Ground-state energy in 11 dimensions of matter with the Riesz repulsion 1/r²²

Identical classical particles lie in 11 dimensions at mean density 1, with the pair energy v(r) = 1/r²². Bound e₀, the infimum of the energy per particle e over all periodic configurations, with any cell and any number of particles in it.

Bounds are rounded outwards (lower ones down, upper ones up). Gaps come from the printed bounds, and shares of the slack are rounded so that they add up.

The potential is a mixture of Gaussians, v = ∫ exp(−τr²) dμ with dμ = τ¹⁰ dτ/Γ(11). Each is positive and has a positive transform, so it contributes at least the larger of 0 and [(π/τ)^(11/2) − 1]/2. So split v at τ = π into the narrow part s = Γ(11, πr²)/(Γ(11) r²²) and the wide part w, with ŵ(k) = ∫₀^π (π/τ)^(11/2) exp(−π²k²/τ) dμ. Poisson summation gives
e = b + ½ Σ n s(r) + ½ Σ m ŵ(k),
where n is the mean number of partners at distance r, m ≥ 0 is the Bragg intensity at |k| > 0 (1 for each reciprocal vector of a lattice), and transforms use exp(−2πik·x). Both sums are nonnegative, as in Onsager's argument, so e₀ ≥ b = [ŵ(0) − w(0)]/2 ≈ (0.014741 − 0.00737)/2, which rounds down to 0.003685.

The lowest six of 10 crystals, with both sums taken over all shells and their tails bounded:
crystal | first two r (n) | ½ Σ n s | first two k (m) | ½ Σ m ŵ | e, at most
A₁₁⁺⁴ | 1.433 (132), 1.52 (440) | 0.04345 | 1.396 (132), 1.612 (990) | 0.00182 | 0.0490
A₁₁⁺³ | 1.396 (132), 1.612 (990) | 0.05201 | 1.433 (132), 1.52 (440) | 0.00181 | 0.0576
D₁₁⁺ | 1.414 (220), 1.658 (1024) | 0.0566 | 1.414 (220), 1.658 (1024) | 0.0019 | 0.0622
A₁₁⁺⁶ | 1.357 (132), 1.487 (132) | 0.0897 | 1.345 (132), 1.648 (924) | 0.0022 | 0.0956
A₁₁⁺² | 1.345 (132), 1.648 (924) | 0.10012 | 1.357 (132), 1.487 (132) | 0.00214 | 0.1060
D₁₁ | 1.328 (220), 1.878 (5302) | 0.2103 | 1.065 (22), 1.506 (220) | 0.0036 | 0.2176

The sums can't both be small. For any radial Schwartz function g, Σ n g(r) − Σ m ĝ(k) = ĝ(0) − g(0), so g ≤ s and ĝ ≥ −ŵ give Cohn and Kumar's bound e₀ ≥ b + [ĝ(0) − g(0)]/2. One shell, the same in r and k, satisfies this identity for every cubic in x = πr² times e⁻ˣ if 8x² − 90x + 195 = 0 and n = m = eˣ/((4/11)x − 1). The larger root is x = 8.320, so r = 1.6274 and n = 2028. A cubic can thus gain at most (2028/2)(1.741×10⁻⁵ + 1.370×10⁻⁶), which rounds up to 0.0191. With x = πr² and y = πk², the transform takes x, x², x³ times e⁻ˣ to 5.5 − y, 35.75 − 13y + y², 268.125 − 146.25y + 22.5y² − y³ times e⁻ʸ. So
g = (0.0429 + 0.00272x + 0.00544x² − 0.000646x³) e⁻ˣ has
ĝ = (0.07913125 + 0.0210375y − 0.009095y² + 0.000646y³) e⁻ʸ.
Interval arithmetic proves both inequalities for this pair, which gains 0.018115625: e₀ ≥ 0.021.

Optimized polynomials, verified in the same way. Gaps are relative to the upper bound. The shells (uncertified) are the first with a weight over 0.001 in the relaxed optimum, the cheapest n, m ≥ 0 that obey Poisson's formula to that degree. No configuration need have them.
degree | r (n) | k (m) | lower bound | gap | seconds
3 | 1.627 (2028) | 1.627 (2028) | 0.0227 | 54% | 0.06
7 | 1.567 (1186), 2.191 (3.42×10⁴) | 1.567 (1186), 2.191 (3.42×10⁴) | 0.0309 | 37% | 0.08
11 | 1.553 (1038), 2.12 (2.03×10⁴) | 1.553 (1038), 2.12 (2.03×10⁴) | 0.0333 | 32% | 0.09
19 | 1.548 (991), 2.093 (1.65×10⁴) | 1.548 (991), 2.093 (1.65×10⁴) | 0.0341 | 30% | 0.1
31 | 1.547 (986), 2.089 (1.60×10⁴) | 1.547 (986), 2.089 (1.60×10⁴) | 0.0342 | 30% | 0.2
So 0.0342 ≤ e₀ ≤ 0.0490.

On the A₁₁⁺⁴ crystal, the slack n (s − g)/2 or m (ŵ + ĝ)/2 of the last g is shared as 43.1% at r = 1.433, 3.0% at r = 1.52, 18.3% at r = 1.755, 23.7% at k = 1.396, 5.5% at k = 1.612, 2.7% at k = 1.974 and 3.7% farther out.

With the g of degree 31, Σ n (s − g) is at most twice the gap of 0.0148 in any configuration at least as good as the best crystal here. For r ≤ 1.25, s − g ≥ 0.0057, so a particle averages at most 5.2 partners there, where an ideal gas has 22.